Electrons at fillings 2/9, 2/5 and 5/7 of the n = 2 Landau level, with Yukawa repulsion

Spin-polarized electrons on the infinite plane are confined to the n = 2 Landau level, with ν particles per flux quantum. Lengths are in magnetic lengths ℓ, and energies in e²/ℓ. The pair potential is v(r) = exp(−1.5r)/r, with transform v̂(k) = 2π/√(k² + 2.25). The level's form factor is F = 1 − x + (1/8)x², with x = k². We bound ε, the least interaction energy per particle less the uniform mean field, in this projected model.

Bounds are rounded outwards: lower ones and their terms down, and upper ones (the trial states' energies) up. Gaps and percentages come from the printed numbers.

The guiding centres Rⱼ have a structure factor s = ⟨|Σⱼ exp(ik·Rⱼ)|²⟩/N ≥ 0, averaged over angles and without the mean density's peak. Write x = k² and [f] = ∫s f exp(−x/2) dx. A particle has on average aₘ = 2ν − 2(−1)ᵐ + [Lₘ] ≥ 0 partners of relative angular momentum m, with Laguerre's Lₘ(x). The statistics make aₘ = 0 for even m. Pairs of holes can't be negative in number either, so aₘ ≥ 8 − 4/ν for odd m. With U = (1 − x + (1/8)x²)² v̂/(4π), ε = ε₀ + [U]/2, where ε₀ = −½∫U exp(−x/2) dx = −0.174203, rounded down. Since s ≥ 0, any W ≤ U has [W] ≤ [U]. A certificate is a W whose moment the constraints bound from below. Interval arithmetic proves each inequality for all x > 0.

Those are the pair constraints. For three-fermion operators O, ⟨O†O + OO†⟩ ≥ 0 gives matrix conditions on the same unknowns. T2 is for a pair with odd m and a hole with angular momentum j about it, up to some m + j. Its diagonal is aₘ/4 + [ψ] ≥ 1, where ψ = 2(i!/(i + l)!) xˡ Lᵢ⁽ˡ⁾(x)² exp(−x/2), i = min(m, j) and l = |m − j|. T1 is for three particles, up to some total angular momentum, and starts with 3a₁ + a₃ ≥ 16 − 16/(3ν).

ν = 2/9. Use T2 for m = 3 and j = 2, with ψ = (2/3)x(3 − 3x + (1/2)x²)² exp(−x/2). The optimum with pair constraints alone violates it, with a₃/4 + [ψ] = 0.922.
W = 0.0705L₀ + 0.0371L₂ + 0.015775L₃ + 0.0583L₄ + 0.0085L₅ + 0.0115ψ = 0.190175 − 0.397225x + 0.519225x²/2 − 0.333975x³/6 + 0.1008x⁴/24 − 0.0085x⁵/120 + 0.0115ψ ≤ U

x | 0.5 | 1.3 | 2 | 3.5 | 6.3 | 10 | 15
U | 0.0851 | 0.0021 | 0.0606 | 0.1957 | 0.0196 | 1.750 | 24.02
W | 0.0577 | 0.0020 | 0.0594 | 0.1955 | 0.0189 | 1.707 | 23.94

So [W] = 0.29475 − 0.38035ν + 0.0129a₃ + 0.0085a₅ + 0.0115(a₃/4 + [ψ] − 1), and ε ≥ −0.17421 + 0.10511 = −0.06910.

ν = 2/5. Use T2 for m = 1 and j = 1, with ψ = 2(1 − x)² exp(−x/2). The optimum with pair constraints alone violates it, with a₁/4 + [ψ] = 0.788.
W = 0.0484L₀ + 0.009675L₁ + 0.0307L₂ + 0.0494L₄ + 0.0056L₅ + 0.0387ψ = 0.143775 − 0.296675x + 0.3831x²/2 − 0.2536x³/6 + 0.0774x⁴/24 − 0.0056x⁵/120 + 0.0387ψ ≤ U

x | 0.5 | 1 | 1.4 | 2 | 4 | 6.1 | 10 | 15.1
U | 0.08509 | 0.00433 | 0.00629 | 0.06063 | 0.2000 | 0.03484 | 1.750 | 24.90
W | 0.05331 | −0.00044 | 0.00618 | 0.05707 | 0.1889 | 0.03438 | 1.691 | 24.85

So [W] = 0.26515 − 0.28755ν + 0.0056a₅ + 0.0387(a₁/4 + [ψ] − 1), and ε ≥ −0.17421 + 0.07506 = −0.09915.

ν = 5/7. Use T2 for m = 3 and j = 2, with ψ = (2/3)x(3 − 3x + (1/2)x²)² exp(−x/2). The optimum with pair constraints alone violates it, with a₃/4 + [ψ] = 0.930.
W = 0.0701L₀ + 0.0367L₂ + 0.01575L₃ + 0.0582L₄ + 0.0082L₅ + 0.0122ψ = 0.18895 − 0.39445x + 0.51515x²/2 − 0.33055x³/6 + 0.0992x⁴/24 − 0.0082x⁵/120 + 0.0122ψ ≤ U

x | 0.5 | 1.3 | 2 | 3.3 | 6.5 | 10 | 15
U | 0.0851 | 0.0021 | 0.0606 | 0.1870 | 0.0081 | 1.750 | 24.02
W | 0.0579 | 0.0020 | 0.0595 | 0.1868 | 0.0073 | 1.700 | 23.99

So [W] ≥ 0.074531 + 0.0127(a₃ − 12/5) + 0.0082(a₅ − 12/5) + 0.0122(a₃/4 + [ψ] − 1), and ε ≥ −0.174203 + 0.037265 = −0.136938.

Upper bounds come from Hartree–Fock states. Uniform occupation gives νε₀, and each density wave adds its direct energy less its exchange. Laughlin's 1/p state has aₘ = 0 for m < p, so its energy is at most the largest that the constraints then allow. One crystal that converged poorly is left out.

State | ν = 2/9 | ν = 2/5 | ν = 5/7
uniform occupation | −0.0387 | −0.0696 | −0.12443
stripes | −0.0549 (period 5.9) | −0.0865 (period 6.2) | −0.13118 (period 6)
triangular Wigner crystal | −0.0548 | – | −0.12798 (of holes)
triangular crystal of 2-particle bubbles | −0.0585 | −0.0843 | −0.13298 (of holes)
triangular crystal of 3-particle bubbles | −0.0474 | −0.0869 | −0.13071 (of holes)
Laughlin fluid | −0.0077 (1/3 with quasiholes) | – | –
triangular crystal of 4-particle bubbles | – | −0.0831 | −0.12669 (of holes)
domains of Laughlin's 1/3 and 2/3 | – | −0.0516 | –

Optimized lower bounds follow, first from the pair constraints up to a given m, and last with one group of them left out.

Constraints | ν = 2/9 | ν = 2/5 | ν = 5/7 | Time
s ≥ 0 alone | −0.1743 | −0.1743 | −0.17421 | –
m ≤ 1 | −0.1743 | −0.1743 | −0.17421 | 0.08 s
m ≤ 3 | −0.1743 | −0.1743 | −0.17421 | 0.07 s
m ≤ 5 | −0.0712 | −0.1028 | −0.13770 | 0.04 s
m ≤ 7 | −0.0674 | −0.1026 | −0.13668 | 0.08 s
m ≤ 11 | −0.0673 | −0.1023 | −0.13655 | 0.06 s
m ≤ 15 | −0.0671 | −0.1023 | −0.13650 | 0.1 s
m ≤ 19 | −0.0670 | −0.1023 | −0.13648 | 0.1 s
pairs and T1 to 15 | −0.0670 | −0.0982 | −0.13648 | 0.2 s
pairs and T2 to 4 | −0.0670 | −0.0986 | −0.13648 | 0.1 s
pairs and T2 to 10 | −0.0663 | −0.0965 | −0.13606 | 0.5 s
pairs and T1 to 15 and T2 to 16 | −0.0659 | −0.0945 | −0.13584 | 1.2 s
m ≤ 19 without the statistics' zeros | −0.0671 | −0.1024 | −0.13666 | –
m ≤ 19 without aₘ ≥ 0 | −0.0839 | −0.1046 | −0.13648 | –
m ≤ 19 without hole pairs | – | – | −0.14103 | –

With gaps relative to the best trial state's gain over uniform occupation:
At ν = 2/9, −0.0659 ≤ ε ≤ −0.0585 (37%); T1 and T2 close 13% of the gap that pairs leave.
At ν = 2/5, −0.0945 ≤ ε ≤ −0.0869 (44%); T1 and T2 close 51% of the gap that pairs leave.
At ν = 5/7, −0.13584 ≤ ε ≤ −0.13298 (33%); T1 and T2 close 18% of the gap that pairs leave.

The first amplitudes at the relaxations' optima are uncertified, and 0 means under 0.0005.

m | 1 | 3 | 5 | 7
pseudopotential Vₘ | 0.0249 | 0.0296 | 0.0195 | 0.00385
ν = 2/9: aₘ with pair constraints | 0.29 | 0 | 0 | 0
with T1 and T2 | 0.31 | 0 | 0 | 1.17
in the best trial state | 1.00 | 0.01 | 0.12 | 0.41
ν = 2/5: aₘ with pair constraints | 1.63 | 0 | 0 | 5.01
with T1 and T2 | 1.48 | 0.62 | 0.38 | 3.25
in the best trial state | 1.54 | 0.87 | 1.00 | 1.50
ν = 5/7: aₘ with pair constraints | 2.71 | 2.40 | 2.40 | 2.91
with T1 and T2 | 2.75 | 2.40 | 2.40 | 3.32
in the best trial state | 2.80 | 2.46 | 2.64 | 2.87